The one-dimensional soft-Coulomb model of [He–Li–He]³⁺

Four electrons on a continuous line repel by w(r) = 1/√(r² + 1), in atomic units. Fixed nuclei of charges 2, 3 and 2 at x = −2.5, 0.5 and 2.5 attract each with v(x) = −2/√((x + 2.5)² + 1) − 3/√((x − 0.5)² + 1) − 2/√((x − 2.5)² + 1). E is the lowest singlet, and E′ the lowest triplet. Nuclear repulsion is not included.

Bounds, including those on v and orbital energies, are rounded outwards (lower ones down, upper ones up). Gaps come from the printed numbers.

Cutting the line at ±9 with Neumann conditions can only lower E, and v ≥ −0.828 outside. With one, two, three or four electrons out there, their repulsion dropped and the rest bounded as below, the energy is at least −9.569 − 0.828 = −10.397, −7.239 − 2 × 0.828 = −8.895, −3.984 − 3 × 0.828 = −6.468 or −4 × 0.828 = −3.312. So a lower bound for |x| < 9 holds on the whole line, up to −10.397.

At the nuclei, v(−2.5) = −2 − 3/√10 − 2/√26 = −3.341, v(0.5) = −2/√10 − 3 − 2/√5 = −4.527 and v(2.5) = −2/√26 − 3/√5 − 2 = −3.734. Inside the cuts, orbitals 1 to 4 have energies of at least −3.984, −3.263, −2.893, −2.388. Dropping w gives E ≥ −2 × 3.984 − 2 × 3.263 = −14.494.

A preliminary trial state gives E ≤ −11.41. Bazley's inequality w ≥ P[P(w + c)⁻¹P]⁻¹P − c holds for any projection P and shift c > 0. If P keeps the orbital products with energy under the cutoff −11.41 + 6c, all others stay at or above −11.41, and a finite matrix gives the bound. Projected singly, the pairs in the orbitals (1,1,2,2), even or odd under exchange, would trade means for harmonic means:
pair | number | ⟨w⟩ | 1/⟨1/(w + 0.1)⟩ − 0.1
(1,1) even | 1 | 0.759 | 0.703
(1,2) odd | 3 | 0.584 − 0.099 ≈ 0.485 | 0.441
(1,2) even | 1 | 0.584 + 0.099 ≈ 0.683 | 0.607
(2,2) even | 1 | 0.558 | 0.448
First order is about −14.494 + 0.759 + 3 × 0.485 + 0.683 + 0.558 ≈ −11.039. The cutoff −10.81 keeps 82 singlets and gives −11.423. The best trial state's main configurations in the first eight orbitals have these uncertified weights.
orbitals | energy | in that matrix's lowest state | in the best trial state
(1,1,2,2) | −2 × 3.984 − 2 × 3.263 = −14.494 | 0.5392 | 0.5365
(1,1,2,3) | −2 × 3.984 − 3.263 − 2.893 = −14.124 | 0.2293 | 0.2303
(1,1,2,4) | −2 × 3.984 − 3.263 − 2.388 = −13.619 | 0.1356 | 0.1351
(1,2,2,3) | −3.984 − 2 × 3.263 − 2.893 = −13.403 | 0.0347 | 0.0361
(1,1,3,3) | −2 × 3.984 − 2 × 2.893 = −13.754 | 0.0319 | 0.0309
(1,2,3,3) | −3.984 − 3.263 − 2 × 2.893 = −13.033 | 0.0065 | 0.0070
(1,1,3,4) | −2 × 3.984 − 2.893 − 2.388 = −13.249 | 0.0059 | 0.0060
all others | – | 0.0169 | 0.0181

Rayleigh–Ritz with walls at ±9 gives upper bounds, and gaps are relative to w's effect, 3.08.
c | cutoff | Neumann states | lower | upper | gap | time
0.1 | −10.81 | 82 | −11.423 | −11.411 | 0.39% | 50 ms
0.3 | −9.61 | 220 | −11.4163 | −11.4123 | 0.13% | 90 ms
0.7 | −7.21 | 963 | −11.41363 | −11.41285 | 0.025% | 0.49 s
So −11.41363 ≤ E ≤ −11.41285. Removing electrons in turn (the least spin is lowest, by Lieb–Mattis) leaves [He–Li–He]⁴⁺ in [−9.56823, −9.56806], costing 1.84462 to 1.84557, then [He–Li–He]⁵⁺ in [−7.23833, −7.23832], costing 2.32973 to 2.32991, then [He–Li–He]⁶⁺ in [−3.98394, −3.98393], costing 3.25438 to 3.25440.

The same method encloses the other state.
state | bound without w (inside the cuts) | main orbitals and weight | lower | upper | minus E
lowest triplet | −14.124 | (1,1,2,3), 82% | −11.30354 | −11.30264 | [0.10931, 0.11099]

Moving the three nuclei gives:
spacings | nuclear repulsion | that plus E | E′ − E (≥ 0 by Lieb–Mattis)
2, 1 | 6w(1) + 6w(2) + 4w(3) = 8.1908 | [−5.1794, −5.1780] | [0.4469, 0.4516]
2.5, 1.5 | 6w(1.5) + 6w(2.5) + 4w(4) = 6.5267 | [−5.8002, −5.7981] | [0.2571, 0.2618]
3, 2 | 6w(2) + 6w(3) + 4w(5) = 5.365113 | [−6.04852, −6.04773] | [0.10931, 0.11099]
3.5, 2.5 | 6w(2.5) + 6w(3.5) + 4w(6) = 4.5343 | [−6.1621, −6.1584] | [0.0258, 0.0335]
4.5, 3.5 | 6w(3.5) + 6w(4.5) + 4w(8) = 3.4460 | [−6.3082, −6.3042] | [0, 0.0046]
The total falls at each step outwards.